From D towards DQG, one inequality at a time: NaSeH with Na–Se at 3.1 Å, (6e, 7o)

The model geometry is Cs, with these bond lengths in Å: Na–Se 2.60; Se–H 1.48. Angle: H–Se–Na 89°. From there Na–Se is set to 3.1 Å, the pieces moving rigidly. H is the Coulomb Hamiltonian of 6 electrons in the 7 natural orbitals of a ¹A′ CASSCF/def2-SVP solution, with 20 inner orbitals (15 a′, 5 a″) kept full. This finite model is defined by its integrals in double precision, and its lower bounds say nothing about the continuum.

Orbitals (Cs labels; main atomic weights; outer means beyond the valence shells):
1 (a″): Se 4pπ
2 (a′): σ(Na–Se, Se–H); Se 4p 77%, H 1s 15%
3 (a′): on Se; Se 4p 63%, H 1s 18%
4 (a′): σ*(Se–H); H 1s 39%, Se 4p 39%, non-valence 13%
5 (a′), 6 (a″), 7 (a′): outer Se d

The determinant Φ with occupations |2220000⟩ lies at −2561.9512 hartree. E is H's lowest singlet eigenvalue, in millihartree (mEh) from there, and −E will be called the correlation energy. Starting from the D lower bound, how much does each short violated inequality of type Q or G buy?

Energy bounds are rounded outwards (lower ones down, upper ones up). The gaps and percentages that follow come from the printed numbers.

⟨H⟩ is linear in the one- and two-electron density matrices (the moments), so its minimum under conditions that every state obeys is a lower bound, here certified in interval arithmetic. The minimizing moments are called the optimum. With annihilators a, occupations n = a†a and their total N, ⟨B†B⟩ ≥ 0 for any linear combination B of monomials aa (D), a†a† (Q) or a†a (G). The moments are spin-invariant, and obey the sum rules ⟨X(N − 6)⟩ = ⟨XS_z⟩ = 0 for X = 1 or a†a.

Full CI (260 ¹A′ functions) gives a state Ψ with the leading weights |2220000⟩ 0.960, |2202000⟩ 0.0065, |2111001⟩ 0.0038, |2022000⟩ 0.0030, |1210110⟩ 0.0027, |1120110⟩ 0.0021 and occupations 1.979, 1.973, 1.966, 0.034, 0.018, 0.017, 0.013. Ψ proves E ≤ −57.22 and is numerically exact, so a lower bound's gap to that is its own slack. D gives E ≥ −758.3, a gap of 1225% of the correlation energy, and DQG gives E ≥ −67.08 (17%, in 0.1 s). Each step below finds a few monomials that expose a violation in the last optimum, imposes the condition on all their combinations (a small block of its matrix), and minimizes again. Progress is given as a share of the way from D to DQG. Moments are uncertified, and those of the D optimum include the occupations 0.029, 2.607, 2.812, 0.268, 0.162, 0.018, 0.104.

Step 1. The optimum violates G on orbitals 2 [σ(Na–Se, Se–H)] and 3 [on Se]. Take B₁ = a†₂↑a₃↓ and B₂ = a†₃↑a₂↓.
rounded mean of | Ψ | D
B₁†B₁ = (1−n₂↑)n₃↓ = n₃↓ − n₂↑n₃↓ | 0.010 | −0.238
B₂†B₂ = n₂↓(1−n₃↑) = n₂↓ − n₂↓n₃↑ | 0.013 | −0.341
B₁†B₂ = a†₃↓a₂↑a†₃↑a₂↓ = −a†₃↑a†₃↓a₂↓a₂↑ | −0.006 | 2.027
The last column's −0.341 for B₂ is already impossible, and the cross term makes it worse. For B = B₁ − B₂, ⟨B†B⟩ = −0.238 − 0.341 − 2×2.027 = −4.633, against 0.035 in Ψ. Then E ≥ −655.4, up by 102.9, and 15% of the way.

Step 2. The optimum violates Q on orbitals 2 [σ(Na–Se, Se–H)] and 3 [on Se]. Take B₁ = a†₂↑a†₃↓ and B₂ = a†₂↓a†₃↑.
rounded mean of | Ψ | after step 1
B₁†B₁ = (1−n₂↑)(1−n₃↓) = 1 − n₂↑ − n₃↓ + n₂↑n₃↓ | 0.004 | −0.336
B₂†B₂ = (1−n₂↓)(1−n₃↑) = 1 − n₂↓ − n₃↑ + n₂↓n₃↑ | 0.004 | −0.336
B₁†B₂ = a₃↓a₂↑a†₂↓a†₃↑ = a†₂↓a†₃↑a₃↓a₂↑ | −0.002 | 1.194
The last column's −0.336 for B₁ is already impossible, and the cross term makes it worse. For B = B₁ − B₂, ⟨B†B⟩ = −0.336 − 0.336 − 2×1.194 = −3.060, against 0.012 in Ψ. Then E ≥ −520.7, up by 134.7, and 34% of the way.

Step 3. The optimum violates G on orbitals 2 [σ(Na–Se, Se–H)] and 3 [on Se]. Take B₁ = a†₂↑a₃↓ and B₂ = a†₃↑a₃↓.
rounded mean of | Ψ | after step 2
B₁†B₁ = (1−n₂↑)n₃↓ = n₃↓ − n₂↑n₃↓ | 0.010 | 0.000
B₂†B₂ = (1−n₃↑)n₃↓ = n₃↓ − n₃↑n₃↓ | 0.007 | −0.202
B₁†B₂ = −n₃↓a†₃↑a₂↑ | −0.001 | −0.682
The last column's −0.202 for B₂ is already impossible, and the cross term makes it worse. For B = B₁ + B₂, ⟨B†B⟩ = 0.000 − 0.202 − 2×0.682 = −1.566, against 0.015 in Ψ. Then E ≥ −491.3, up by 29.4, and 39% of the way.

Step 4. The optimum violates Q on orbital 1 [Se 4pπ]. For B = a†₁↑a†₁↓, B†B = (1−n₁↑)(1−n₁↓) = 1 − n₁↑ − n₁↓ + n₁↑n₁↓ has the mean 0.006 in Ψ, but −0.770 in that optimum. Then E ≥ −473.5, up by 17.8, and 41% of the way.

Step 5. The optimum violates G on orbitals 1 [Se 4pπ], 2 [σ(Na–Se, Se–H)] and 3 [on Se]. Take B₁ = a†₂↑a₁↓ and B₂ = a†₃↑a₁↓.
rounded mean of | Ψ | after step 4
B₁†B₁ = n₁↓(1−n₂↑) = n₁↓ − n₁↓n₂↑ | 0.012 | 0.000
B₂†B₂ = n₁↓(1−n₃↑) = n₁↓ − n₁↓n₃↑ | 0.016 | −0.068
B₁†B₂ = −n₁↓a†₃↑a₂↑ | 0.001 | −0.867
The last column's −0.068 for B₂ is already impossible, and the cross term makes it worse. For B = B₁ + B₂, ⟨B†B⟩ = 0.000 − 0.068 − 2×0.867 = −1.802, against 0.030 in Ψ. Then E ≥ −432.4, up by 41.1, and 47% of the way.

Step 6. The optimum violates G on orbitals 1 [Se 4pπ] and 3 [on Se]. Take B₁ = a†₁↑a₃↓ and B₂ = a†₃↑a₁↓.
rounded mean of | Ψ | after step 5
B₁†B₁ = (1−n₁↑)n₃↓ = n₃↓ − n₁↑n₃↓ | 0.009 | 0.178
B₂†B₂ = n₁↓(1−n₃↑) = n₁↓ − n₁↓n₃↑ | 0.016 | 0.057
B₁†B₂ = a†₃↓a₁↑a†₃↑a₁↓ = −a†₃↑a†₃↓a₁↓a₁↑ | −0.004 | 0.852
In the last column the cross term's size exceeds the Cauchy–Schwarz limit √(0.178×0.057) = 0.101. For B = B₁ − B₂, ⟨B†B⟩ = 0.178 + 0.057 − 2×0.852 = −1.469, against 0.033 in Ψ. Then E ≥ −415.0, up by 17.4, and 50% of the way.

Step 7. The optimum violates G on orbitals 1 [Se 4pπ] and 2 [σ(Na–Se, Se–H)]. Take B₁ = a†₁↑a₂↑ and B₂ = a†₂↓a₁↓.
rounded mean of | Ψ | after step 6
B₁†B₁ = (1−n₁↑)n₂↑ = n₂↑ − n₁↑n₂↑ | 0.009 | 0.124
B₂†B₂ = n₁↓(1−n₂↓) = n₁↓ − n₁↓n₂↓ | 0.012 | −0.016
B₁†B₂ = a†₂↑a₁↑a†₂↓a₁↓ = a†₂↑a†₂↓a₁↓a₁↑ | 0.003 | −0.916
The last column's −0.016 for B₂ is already impossible, and the cross term makes it worse. For B = B₁ + B₂, ⟨B†B⟩ = 0.124 − 0.016 − 2×0.916 = −1.724, against 0.027 in Ψ. Then E ≥ −401.7, up by 13.3, and 52% of the way.

Step 8. The optimum violates G on orbitals 1 [Se 4pπ], 2 [σ(Na–Se, Se–H)] and 3 [on Se]. Take B₁ = a†₁↑a₃↑ and B₂ = a†₂↓a₁↓.
rounded mean of | Ψ | after step 7
B₁†B₁ = (1−n₁↑)n₃↑ = n₃↑ − n₁↑n₃↑ | 0.009 | 0.192
B₂†B₂ = n₁↓(1−n₂↓) = n₁↓ − n₁↓n₂↓ | 0.012 | 0.015
B₁†B₂ = a†₃↑a₁↑a†₂↓a₁↓ = −a†₂↓a†₃↑a₁↓a₁↑ | 0.000 | 0.583
In the last column the cross term's size exceeds the Cauchy–Schwarz limit √(0.192×0.015) = 0.054. For B = B₁ − B₂, ⟨B†B⟩ = 0.192 + 0.015 − 2×0.583 = −0.959, against 0.021 in Ψ. Then E ≥ −400.2, up by 1.5, and 52% of the way.

Step 9. The optimum violates Q on orbitals 2 [σ(Na–Se, Se–H)], 3 [on Se] and 4 [σ*(Se–H)]. Take B₁ = a†₂↑a†₃↓ and B₂ = a†₂↑a†₄↓.
rounded mean of | Ψ | after step 8
B₁†B₁ = (1−n₂↑)(1−n₃↓) = 1 − n₂↑ − n₃↓ + n₂↑n₃↓ | 0.004 | 0.059
B₂†B₂ = (1−n₂↑)(1−n₄↓) = 1 − n₂↑ − n₄↓ + n₂↑n₄↓ | 0.008 | 0.000
B₁†B₂ = −(1 − n₂↑)a†₄↓a₃↓ | 0.000 | 0.192
In the last column B₂ has a mean square of about zero, which by Cauchy–Schwarz leaves no room for such a cross term. For B = B₁ − B₂, ⟨B†B⟩ = 0.059 + 0.000 − 2×0.192 = −0.325, against 0.012 in Ψ. Then E ≥ −385.9, up by 14.3, and 54% of the way.

Step 10. The optimum violates G on orbitals 2 [σ(Na–Se, Se–H)], 3 [on Se] and 4 [σ*(Se–H)]. Take B₁ = a†₂↑a₄↑ and B₂ = a†₃↓a₂↓.
rounded mean of | Ψ | after step 9
B₁†B₁ = (1−n₂↑)n₄↑ = n₄↑ − n₂↑n₄↑ | 0.007 | 0.029
B₂†B₂ = n₂↓(1−n₃↓) = n₂↓ − n₂↓n₃↓ | 0.015 | −0.053
B₁†B₂ = a†₄↑a₂↑a†₃↓a₂↓ = −a†₃↓a†₄↑a₂↓a₂↑ | 0.000 | 0.177
The last column's −0.053 for B₂ is already impossible, and the cross term makes it worse. For B = B₁ − B₂, ⟨B†B⟩ = 0.029 − 0.053 − 2×0.177 = −0.378, against 0.022 in Ψ. Then E ≥ −370.8, up by 15.1, and 56% of the way.

Some later steps, taken in the same way:
step | type | the block's lowest eigenvalue | E ≥ | of the way | gap over −E
15 | G | −0.11 | −355.3 | 58% | 521%
20 | G | −0.080 | −332.4 | 62% | 481%
30 | G | −0.059 | −300.5 | 66% | 425%
40 | G | −0.045 | −279.3 | 69% | 388%

At step 10, withdrawing the block of step 1, 2, 3, 4, 5, 6, 7, 8, 9 or 10 would cost 31.4, under 0.1, 48.0, under 0.1, 44.6, 31.1, 17.6, 4.0, 12.5 or 15.1 mEh. After step 40, the whole matrices still have an eigenvalue of −0.17 in Q and −0.69 in G.